A ladder of bounds on the lowest ¹Σ⁺, ³Σ⁺ and ³Π levels of two electrons on charges 3/2 and 1 at R = 0.8 bohr

Two electrons move in the continuum around fixed point charges: X(1) and X(2) are a distance R apart, where R = 0.8. In atomic units Ĥ = h₁ + h₂ + 1/r₁₂, with h = −∇²/2 − (3/2)/r_X(1) − 1/r_X(2). Energies omit the Coulomb energy among the centres, (3/2)/0.8 = 1.875. The point group is C∞v, of whose rotations about the z axis only multiples of 45° are used to sort the states. In each of the sectors ¹Σ⁺ (totally symmetric), ³Σ⁺ and ³Π (transforming like x), the levels are E₀ ≤ E₁ ≤ …, with each multiplet counted once. Enclose E₀.

Bounds are rounded outwards (lower ones and ρ down, upper ones up). Percentage gaps come from the printed numbers.

The simplest bound unites the centres. With the hydrogen-like g_A = −∇²/2 − 2.5/r_A, h = (3/5)g_X(1) + (2/5)g_X(2), so dropping the repulsion and filling each g's shells gives at least −6.25 for singlets (1s²) and −3.90625 for triplets (1s 2s). The states of h below −0.163 are counted by the eigenvalues above 1 of its Birman–Schwinger kernel. Expanding that in 1300 Sturmians, with a bound on the rest, shows that eigenvalue number 31 is at most 0.898, so there are only 30: 10×σ + 6×π + 3×δ + φ. Gaussian orbitals |i⟩ approximate those, and 5×σ + 3×π + δ more allow for correlation. Bounds on their residuals prove h ≥ Σ eᵢ|i⟩⟨i| − 0.163(1 − P), where P projects on all 43. These are the main ones used below, with their radius about the centre of charge, their mean inverse distance from each kind of centre (which shows where they sit) and their e:

orbital | √⟨r²⟩ | ⟨1/r_X(1)⟩ | ⟨1/r_X(2)⟩ | e
1σ | 0.920 | 1.68 | 1.39 | −2.3052
2σ | 1.95 | 0.75 | 0.80 | −0.8763
1π | 2.32 | 0.57 | 0.56 | −0.7425
3σ | 3.03 | 0.50 | 0.46 | −0.6663
4σ | 5.0 | 0.31 | 0.32 | −0.3724
5σ | 4.4 | 0.28 | 0.29 | −0.3518
2π | 4.5 | 0.28 | 0.28 | −0.3493
3π | 5.6 | 0.26 | 0.26 | −0.3358
4π | 8.9 | 0.16 | 0.16 | −0.1963

¹Σ⁺ has 15·16/2 (σ⊗σ) + 9·10/2 (π⊗π) + 4·5/2 (δ⊗δ) + 1·2/2 (φ⊗φ) = 176 configurations. ³Σ⁺ has 15·14/2 (σ⊗σ) + 9·8/2 (π⊗π) + 4·3/2 (δ⊗δ) = 147 configurations. ³Π has 15·9 (σ⊗π) + 9·4 (π⊗δ) + 4·1 (δ⊗φ) = 175 configurations. Without repulsion a configuration has its bare energy, the sum of its e. A state with an electron outside P is only known to lie above −2.3052 − 0.163 = −2.4682, a ceiling on every bound from these orbitals. Bazley's projection restores part of the repulsion: by Cauchy–Schwarz, 1/r₁₂ is at least the operator that is (Q r₁₂ Q)⁻¹ on a set Q of configurations and 0 elsewhere, so that replacement lowers every level.

Alone in Q, a configuration is lifted by 1/⟨r₁₂⟩, which is less than its true ⟨1/r₁₂⟩, while the others stay at their bare energies. The lowest few are:

sector | configuration | bare | ⟨r₁₂⟩ | bare + 1/⟨r₁₂⟩ | ⟨1/r₁₂⟩
¹Σ⁺ | (1σ)² | −2.3052 − 2.3052 = −4.6104 | 1.172 | −3.76 | 1.14
¹Σ⁺ | 1σ 2σ | −2.3052 − 0.8763 = −3.1815 | 1.810 | −2.63 | 0.768
¹Σ⁺ | 1σ 3σ | −2.3052 − 0.6663 = −2.9715 | 2.908 | −2.63 | 0.481
¹Σ⁺ | 1σ 4σ | −2.3052 − 0.3724 = −2.6776 | 4.725 | −2.47 | 0.306
³Σ⁺ | 1σ 2σ | −2.3052 − 0.8763 = −3.1815 | 2.117 | −2.71 | 0.565
³Σ⁺ | 1σ 3σ | −2.3052 − 0.6663 = −2.9715 | 2.959 | −2.63 | 0.395
³Σ⁺ | 1σ 4σ | −2.3052 − 0.3724 = −2.6776 | 4.759 | −2.47 | 0.267
³Σ⁺ | 1σ 5σ | −2.3052 − 0.3518 = −2.6570 | 4.214 | −2.42 | 0.281
³Π | 1σ 1π | −2.3052 − 0.7425 = −3.0477 | 2.379 | −2.63 | 0.503
³Π | 1σ 2π | −2.3052 − 0.3493 = −2.6545 | 4.252 | −2.42 | 0.278
³Π | 1σ 3π | −2.3052 − 0.3358 = −2.6410 | 5.270 | −2.45 | 0.244
³Π | 1σ 4π | −2.3052 − 0.1963 = −2.5015 | 8.405 | −2.38 | 0.156

With Q made of all configurations of the lowest orbitals (21 s in all), each sector's first two levels are bounded as follows:

orbitals | size of Q in ¹Σ⁺ | E₀ ≥ | E₁ ≥ | size of Q in ³Σ⁺ | E₀ ≥ | E₁ ≥ | size of Q in ³Π | E₀ ≥ | E₁ ≥
1 | 1 | −3.7570 | −3.1815 | 0 | −3.1815 | −2.9715 | 0 | −3.0477 | −2.6545
2 | 3 | −3.7506 | −2.9715 | 1 | −2.9715 | −2.7092 | 0 | −3.0477 | −2.6545
4 | 4 | −3.7464 | −2.9715 | 1 | −2.9715 | −2.7092 | 2 | −2.6545 | −2.6410
5 | 7 | −3.7296 | −2.6776 | 3 | −2.7041 | −2.6776 | 3 | −2.6545 | −2.6410
7 | 16 | −3.7277 | −2.6336 | 10 | −2.7013 | −2.6318 | 5 | −2.6545 | −2.6410
13 | 22 | −3.7261 | −2.6324 | 13 | −2.7006 | −2.6309 | 18 | −2.6229 | −2.5015
17 | 52 | −3.7212 | −2.6312 | 39 | −2.6985 | −2.6298 | 30 | −2.6225 | −2.5015
30 | 83 | −3.7189 | −2.6307 | 63 | −2.6979 | −2.6287 | 81 | −2.6212 | ceiling
36 | 117 | −3.6977 | −2.6259 | 93 | −2.6911 | −2.6233 | 116 | −2.6157 | ceiling
43 | 176 | −3.6258 | −2.6081 | 147 | −2.6778 | −2.6181 | 175 | −2.6080 | ceiling

For a normalized ψ of K symmetrized correlated Gaussians, λ = ⟨Ĥ⟩ is an upper bound and r = (Ĥ − λ)ψ is the residual. If λ < ρ ≤ E₁, then (Ĥ − E₀)(Ĥ − ρ) ≥ 0, which gives Temple's E₀ ≥ λ − ‖r‖²/(ρ − λ). Even with half its kinetic energy, h is certified to stay above −3.7. So with T the electrons' kinetic energy and any s > 0, Ĥ + c ≥ (T + s)/2 for c = 7.4 + s/2. Dividing the product by Ĥ + c discounts the residual's short wavelengths, and gives the weighted bound E₀ ≥ λ − μ(ρ + c)/(ρ − λ) for a certified μ ≥ 2⟨r|(T + s)⁻¹|r⟩. Both norms are rounded up far enough to cover the rounding of λ.

¹Σ⁺ has ρ = −2.609, s = 2 and c = 8.4:

K | λ | ‖r‖² | μ | Temple's bound | weighted bound | seconds
4 | −3.555 | 2.49 | 0.0718 | −6.19 | −3.995 | 0.2
8 | −3.578 | 1.74 | 0.0208 | −5.38 | −3.703 | 0.4
16 | −3.5864 | 0.808 | 0.00409 | −4.414 | −3.6107 | 1
32 | −3.58796 | 0.401 | 0.000585 | −3.998 | −3.59143 | 2.3
64 | −3.588177 | 0.122 | 4.24×10⁻⁵ | −3.713 | −3.588428 | 5.2
128 | −3.5881914 | 0.0497 | 3.22×10⁻⁶ | −3.6390 | −3.5882105 | 13
256 | −3.58819242 | 0.0249 | 3.85×10⁻⁷ | −3.6137 | −3.58819470 | 41

In the last row ρ − λ = 0.97919242, so the weighted bound subtracts 3.85×10⁻⁷·5.791/0.97919242 ≤ 0.00000228.

³Σ⁺ has ρ = −2.619, s = 2 and c = 8.4:

K | λ | ‖r‖² | μ | Temple's bound | weighted bound | seconds
4 | −2.604 | 1.53 | 0.0314 | no bound | no bound | 0.2
8 | −2.642 | 1.62 | 0.0490 | −73.1 | −14.959 | 0.5
16 | −2.666 | 1.09 | 0.0169 | −25.9 | −4.745 | 1.0
32 | −2.6730 | 0.533 | 0.00236 | −12.55 | −2.9257 | 2.0
64 | −2.6740 | 0.220 | 0.000244 | −6.68 | −2.6997 | 4.7
128 | −2.67413 | 0.105 | 2.43×10⁻⁵ | −4.58 | −2.67668 | 12
256 | −2.674139 | 0.0315 | 3.16×10⁻⁶ | −3.246 | −2.674471 | 39

In the last row ρ − λ = 0.055139, so the weighted bound subtracts 3.16×10⁻⁶·5.781/0.055139 ≤ 0.000332.

³Π has ρ = −2.469, s = 2 and c = 8.4 (its Gaussians also reach ³Φ, which Bazley's bound puts above −2.4682):

K | λ | ‖r‖² | μ | Temple's bound | weighted bound | seconds
4 | −2.567 | 1.95 | 0.0743 | −22.5 | −7.064 | 0.2
8 | −2.597 | 0.954 | 0.0147 | −10.06 | −3.279 | 0.5
16 | −2.6040 | 0.619 | 0.00308 | −7.19 | −2.7394 | 1.1
32 | −2.6052 | 0.223 | 0.000321 | −4.25 | −2.6192 | 2.3
64 | −2.60533 | 0.102 | 5.31×10⁻⁵ | −3.354 | −2.60765 | 5.8
128 | −2.605353 | 0.0428 | 1.22×10⁻⁵ | −2.920 | −2.605884 | 17
256 | −2.605356 | 0.0399 | 3.69×10⁻⁶ | −2.898 | −2.605517 | 53

In the last row ρ − λ = 0.136356, so the weighted bound subtracts 3.69×10⁻⁶·5.931/0.136356 ≤ 0.000161.

Here are the lower bounds together. In brackets is each one's gap to the best upper bound, relative to the ionization energy (the ion's ground energy, from a separate trial function, less this level's upper bound: −2.305 + 3.588 = 1.283 for ¹Σ⁺, −2.305 + 2.674 = 0.369 for ³Σ⁺, −2.305 + 2.605 = 0.300 for ³Π).

method | ¹Σ⁺ | ³Σ⁺ | ³Π
united centres | −6.25 (207%) | −3.907 (334%) | −3.907 (434%)
bare | −4.6104 (80%) | −3.1815 (137%) | −3.0477 (147%)
Bazley, one configuration | −3.7570 (13%) | −2.9715 (81%) | −2.6545 (16%)
Bazley, 43 orbitals | −3.6258 (2.9%) | −2.6778 (0.99%) | −2.6080 (0.88%)
Temple | −3.6137 (2.0%) | −3.246 (155%) | −2.898 (98%)
weighted | −3.58819470 (0.00018%) | −2.674471 (0.090%) | −2.605517 (0.054%)
E₀ ∈ | [−3.58819470, −3.58819242] | [−2.674471, −2.674139] | [−2.605517, −2.605356]

³Σ⁺ − ¹Σ⁺ is in [0.91372142, 0.91405570], and the first row whose bound on ³Σ⁺ proves that order is "bare". ³Π − ¹Σ⁺ is in [0.98267542, 0.98283870], and the first row whose bound on ³Π proves that order is "bare". Adding 1.875 for the centres puts ¹Σ⁺ below −1.713, at least 0.088 below separated centres with one 1s electron on a charge 3/2 and one 1s electron on a charge 1 (−9/8 − 1/2 = −1.625). Adding 1.875 for the centres puts ³Σ⁺ above −0.800, at least 0.825 above separated centres with one 1s electron on a charge 3/2 and one 1s electron on a charge 1. The lowest triplet is ³Σ⁺, as the same methods give ³Π ≥ −2.605517 and at least −2.4682 in every other sector. The last trial functions have these means, which are not bounds (Σ runs over the electrons, and equivalent centres are averaged):

state | kinetic energy | r₁₂ | 1/r₁₂ | Σ1/r_X(1) | Σ1/r_X(2)
¹Σ⁺ | 2.501 | 1.43 | 0.910 | 2.965 | 2.552
³Σ⁺ | 2.110 | 2.77 | 0.439 | 2.194 | 1.931
³Π | 1.891 | 3.27 | 0.372 | 2.062 | 1.776